The lowest energy per electron in the attractive Hubbard model on the Kekulé honeycomb lattice

Spin-½ electrons move on an infinite two-dimensional lattice with sites A, B, C, D, E and F in each cell. Each cell's bonds, with the far end's cell offset in brackets, are of two types:
  α (in hexagons): A–B, A–F, B–C, C–D, D–E, E–F, with t = 1
  β (between hexagons): A–D(1,0), B–E(0,1), F–C(1,−1), with t = 0.8
Each site has three bonds.

  H = −Σ_bonds t T_ij + Σ_sites U d_i,

with T_ij = Σ_σ (c†_iσ c_jσ + h.c.), n_i = n_i↑ + n_i↓ and d_i = n_i↑ n_i↓. Here U = −6. What is the least x = x_c for which H + xN ≥ 0 at every electron number N? Then −x_c is the infimum of the energy per electron.

Bounds are rounded outwards (lower ones down, upper ones up), and Lanczos's values of Δ up. Percentages come from the printed bounds.

A lower bound on x_c. A pair of energy Δ shows that x_c ≥ −Δ/2. At wave vector k the one-electron levels solve ε⁶ − 7.92ε⁴ + (14.0688 − 4.48 cos k₁ − 4.48 cos k₂ − 4.48 cos(k₁ − k₂))ε² − 8.230144 + 4.0192 cos k₁ + 4.0192 cos k₂ − 1.28 cos(k₁ + k₂) + 4.0192 cos(k₁ − k₂) − 1.28 cos(2k₁ − k₂) − 1.28 cos(k₁ − 2k₂) = 0. Apply c†_A↑ c†_A↓ + c†_B↑ c†_B↓ + c†_C↑ c†_C↓ + c†_D↑ c†_D↓ + c†_E↑ c†_E↓ + c†_F↑ c†_F↓, summed over the cells R with phase exp(ik·R) at k = (0, 0), to the empty lattice. Lanczos's recursion from this state has the diagonal elements −6, 0, 0, 0, 0 and squared couplings 10.56, 76/11, ≈10.570, ≈5.5842. Numbers marked ≈ are rounded from exact fractions, which the later steps use. Two vectors give Δ = −3 − √(9 + 10.56) ≤ −7.4226, and further ones −7.5828, −7.6213 and −7.6264.
A larger basis has every configuration, up to translation, that H reaches in a few steps from a pair within one site. With 114 of them, the lowest Δ is about −7.621 at k = (0, 0), −7.558 at (0, π/2), −7.414 at (0, π), −7.537 at (π/3, −π/3), −7.369 at (2π/3, −2π/3), −7.511 at (2π/3, 2π/3) and −7.443 at (π, π/2). At k = (0, 0) the proved bounds are:
steps | configurations | x_c is at least
1 | 24 | 3.7113
2 | 60 | 3.7914
3 | 114 | 3.8106
4 | 186 | 3.8133
6 | 384 | 3.8140
Going on to 816 configurations adds nothing at this precision.
One electron at k = (0, 0) has energy at most −2.8000, so x_c ≥ 2.8, which is no better.

An upper bound. Spread the terms of one cell of H + xN over equivalent places in a cluster operator h, or in several (I, II, …). The whole is then a positive sum of symmetric copies of these, so if the empty state is lowest in each, it is an exact ground state. The table has the least x for which this was proved, with each type of term's total shared equally and with the shares optimized. In equal sharing, each of several clusters counts once for every symmetric copy that it has per cell. All sites are equivalent. Sites are named by position, so B10 is site B of cell (1,0).
row | sites | bonds | equal weights | optimized | excess over 3.814 | seconds
(a) | A00 B00; A00 D10 | 1α; 1β | 4.855 | 4.677 | 23% | <0.1
(b) | A00 B00 E01 | 1α 1β | 4.967 | 4.346 | 14% | <0.1
(c) | A00 B00 C00 E01 | 2α 1β | 4.762 | 4.148 | 8.8% | <0.1
(d) | A00 B00 C00 D00 E01 | 3α 1β | 4.683 | 4.072 | 6.8% | 0.1
(e) | A00 B00 E01 F01 C10 D10 | 3α 3β | 4.209 | 4.209 | 10% | 0.2
(f) | A00 B00 C00 D01 E01 F01 | 4α 1β | 5.022 | 4.018 | 5.3% | 0.2
(g) | A00 B00 C00 D00 E00 F00 E01 | 6α 1β | 4.912 | 4.030 | 5.7% | 1
(h) | A00 B00 C00 D00 D01 E01 F01 | 5α 1β | 5.260 | 3.981 | 4.4% | 1

Row (a), with sites numbered from 1 as listed, has bonds α 12 in I and β 12 in II. At x = 4.68, take
  h on I = −6 T_12 − 25.714(d_1 + d_2)/2 + 20.056(n_1 + n_2)/2.
  h on II = −2.4 T_12 − 10.286(d_1 + d_2)/2 + 8.024(n_1 + n_2)/2.
With 1, 2, … electrons the lowest levels are all positive: about 4.03, 0.01, 11.23, 14.40 on I; 1.61, 0.007, 4.49, 5.76 on II. So x_c ≤ 4.68. The table's 4.677 has a separate certificate, not shown, with less rounded coefficients.

Row (b) has bonds α 12, β 23. At x = 4.35, take
  h = −6 T_12 − 2.4 T_23 − 10.825 d_1 − 26.27 d_2 + 1.095 d_3 + 8.464 n_1 + 17.181 n_2 + 0.455 n_3.
The levels are all positive: about 0.009, 0.02, 1.00, 2.51, 13.45, 16.20. So x_c ≤ 4.35. The table's 4.346 has a separate certificate.

Row (d) has bonds α 12 23 34, β 25. At x = 4.08, take
  h = −2.066 T_12 − 3.078 T_23 − 0.856 T_34 − 2.4 T_25 − 2.313 d_1 − 22.763 d_2 − 8.385 d_3 + 0.371 d_4 − 2.91 d_5 + 1.928 n_1 + 14.266 n_2 + 5.718 n_3 + 0.165 n_4 + 2.403 n_5.
The levels are all positive: about 0.01, 0.02, 0.15, 0.51, 1.57, 1.92, 3.62, 4.37, 11.78, 12.96. So x_c ≤ 4.08. The table's 4.072 has a separate certificate.

Row (f) has bonds α 12 23 45 56, β 25. At x = 4.02, take
  h = −6(T_12 + T_23 + T_45 + T_56)/4 − 2.4 T_25 − 5.973(d_1 + d_3 + d_4 + d_6)/4 − 30.027(d_2 + d_5)/2 + 5.291(n_1 + n_3 + n_4 + n_6)/4 + 18.829(n_2 + n_5)/2.
The levels are all positive: about 0.62, 0.004, 0.67, 0.41, 1.38, 1.32, 2.30, 2.25, 5.31, 6.00, 11.32, 12.24. So x_c ≤ 4.02. The table's 4.018 has a separate certificate.

Row (h) is best, and equal weights reach only 4.209. Result: 3.814 ≤ x_c ≤ 3.981. So no larger complex can lie more than 0.167 per electron below the best of the trial states. The upper bound comes from row (h), by a separate certificate that is not shown.